Ising model on the fluorite lattice, with J₁, J₂ and Y

The infinite fluorite lattice has sites (0,0,0) of type A and (1,1,−1), (1,1,1) of type B, repeated with periods (2,2,0), (2,0,2) and (0,2,2), with metric R² = x² + y² + z². Each site has a spin σ = ±1, and H = Σ J σᵢσⱼ + Σ Y σᵢσⱼσₖσₗ, counting each pair once, with couplings labelled by symmetry class. Y acts on every image of the rhombus (1,1,−1), (0,0,0), (2,2,0), (1,1,1) (2 per site).

class | R² | example | pairs per site
1 | 3 | (0,0,0) to (1,1,1), A–B | 8/3
2 | 4 | (−1,1,1) to (1,1,1), B–B | 2

Bound the ground-state energy per site, E₀, for (J₁, J₂, Y) = (6, 5, −3), (−4, 3, −1) and (3, 3, −1).

With spatial averages C = ⟨σᵢσⱼ⟩ and U = ⟨σᵢσⱼσₖσₗ⟩, the energy per site is E = (8/3)J₁C₁ + 2J₂C₂ + 2YU. An inequality that holds in every state of a small cluster can be averaged over all the cluster's symmetry images. That makes it a linear constraint on these moments in any configuration, periodic or not. Below, a, b, c, … are the values on a cluster's sites, in order, and brackets give the classes of their pairs. Each step adds a constraint that the last optimum violates, and minimizes E again. The steps were picked from a wider search, with the final certificate known.

For (6, 5, −3), E = 16C₁ + 10C₂ − 6U. Term by term, E ≥ −32 at the moments (C₁, C₂, U) = (−1, −1, 1).
On the triangle a (0,0,0), b (−1,1,1), c (1,1,1) [ab, ac in class 1; bc in 2], ⟨(a+b+c)²⟩ = 3 + 4C₁ + 2C₂ ≥ 1, as the sum is odd, so L₁ = 1 + 2C₁ + C₂ ≥ 0. It was −2 at the last optimum; now linear programming gives E ≥ −16 at (0, −1, 1).
On the 6-site cluster a (1,1,−1), b (0,0,0), c (2,2,0), d (1,−1,1), e (1,1,1), f (2,0,2), add these lines, whose means follow the arrows:
  3(ae + de) → 6C₂
  2cf − (bc + bf) → 0, in a further class 3′, with R² = 8
  −3(abce + bdef) → −6U
Over 2⁶ states the least sum is −8, so L₂ = 4 + 3C₂ − 3U ≥ 0. It was −2; now E ≥ −44/3 at (−1/3, −1/3, 1).
On a (1,−1,−1), b (1,1,−1), c (0,0,0), d (2,2,0), e (1,−1,1), f (1,1,1), g (2,0,2), add:
  2ac + bc + bd + ce + df + eg + fg → 8C₁
  4(bf + ef) + 2(ab + ae) → 12C₂
  2af − 2be → 0, in a further class 3, with R² = 8
  4dg − 2(cd + cg) → 0, in class 3′
  −6(bcdf + cefg) → −12U
Over 2⁷ states the least sum is −16, so L₃ = 4 + 2C₁ + 3C₂ − 3U ≥ 0. It was −2/3; now E ≥ −14 at (−1/2, 0, 1).
The certificate is E + 14 = 7L₁ + L₃ + 3(1 − U), in which no term is negative. From above, a search of periodic cells suggests σ = −1 only where x + y − z ≡ 0, 3, 5 mod 8 (6-site cell). Per cell 12 of 16 and 6 of 12 pairs are antiparallel, which matches the optimum, so E₀ = −14.
Relative to the ordering energy (a uniformly random configuration’s energy minus this one’s), 14, the gap went 129%, 14%, 4.8%, 0, and dropping one constraint reopens it to 71% (L₁) or 4.8% (L₃). For general couplings the multipliers are 2J₁ − J₂ on L₁, (3J₂ − 2J₁)/3 on L₃ and 2J₁ − 3J₂ − 2Y on (1 − U). Varying Y alone, the proof holds for Y ≤ −3/2. Above −3/2 the structure is beaten by σ = −1 only at (0,0,0), (1,3,1), (1,1,3), with periods (2,0,2), (2,0,−2), (0,4,0) (6-site cell), with moments (0, −1, 1/3).

For (−4, 3, −1), E = −(32/3)C₁ + 6C₂ − 2U. With L₁ to L₃, E ≥ −52/3 at (1, −1, 1/3).
On the sites of L₁, (b+c−a)² ≥ 1 gives L₄ = 1 − 2C₁ + C₂ ≥ 0. It was −2; now E ≥ −68/9 at (1/3, −1/3, 1).
On the sites of L₃, add:
  −(bc + bd + ce + df + eg + fg) − 2ac → −8C₁
  4(bf + ef) + 2(ab + ae) → 12C₂
  2af − 2be → 0, in class 3
  4dg − 2(cd + cg) → 0, in class 3′
  −6(bcdf + cefg) → −12U
Over 2⁷ states the least sum is −16, so L₅ = 4 − 2C₁ + 3C₂ − 3U ≥ 0. It was −2/3; now E ≥ −22/3 at (1/2, 0, 1).
The certificate is E + 22/3 = 5L₄ + (1/3)L₅ + (1 − U). Take σ = −1 only where x + y − z ≡ 0, 1, 7 mod 8 (6-site cell). Per cell 4 of 16 and 6 of 12 pairs are antiparallel, which matches the optimum, so E₀ = −22/3.
Relative to the ordering energy, 22/3, the gap went 136%, 3.0%, 0, and dropping one constraint reopens it to 118% (L₄) or 3.0% (L₅). For general couplings the multipliers are −2J₁ − J₂ on L₄, (2J₁ + 3J₂)/3 on L₅ and −2J₁ − 3J₂ − 2Y on (1 − U). Varying J₂ alone, the proof holds for 8/3 ≤ J₂ ≤ 10/3. Below 8/3 the structure is beaten by σ = +1 everywhere, with moments (1, 1, 1). Above 10/3 it is beaten by σ = −1 only at (0,0,0), (1,3,1), (1,1,3), with periods (2,0,2), (2,0,−2), (0,4,0) (6-site cell), with moments (0, −1, 1/3).

For (3, 3, −1), E = 8C₁ + 6C₂ − 2U. With L₁ to L₅, E ≥ −20/3 at (0, −1, 1/3).
The certificate is E + 20/3 = 4L₁ + (2/3)L₂. Take σ = −1 only at (0,0,0), (1,3,1), (1,1,3), with periods (2,0,2), (2,0,−2), (0,4,0) (6-site cell). Per cell 8 of 16 and 12 of 12 pairs are antiparallel, which matches the optimum, so E₀ = −20/3.
Relative to the ordering energy, 20/3, dropping one constraint reopens the gap to 100% (L₁). Dropping just L₂ costs nothing. The simpler choice of σ = +1 only where x + y + z ≡ 3 mod 4 (3-site cell) has moments (0, −1, −1), so the certificate's nonzero term is L₂ = 4, and it lies (2/3)·4 = 8/3 above the lower bound.

The searches whose results were kept took 1 s.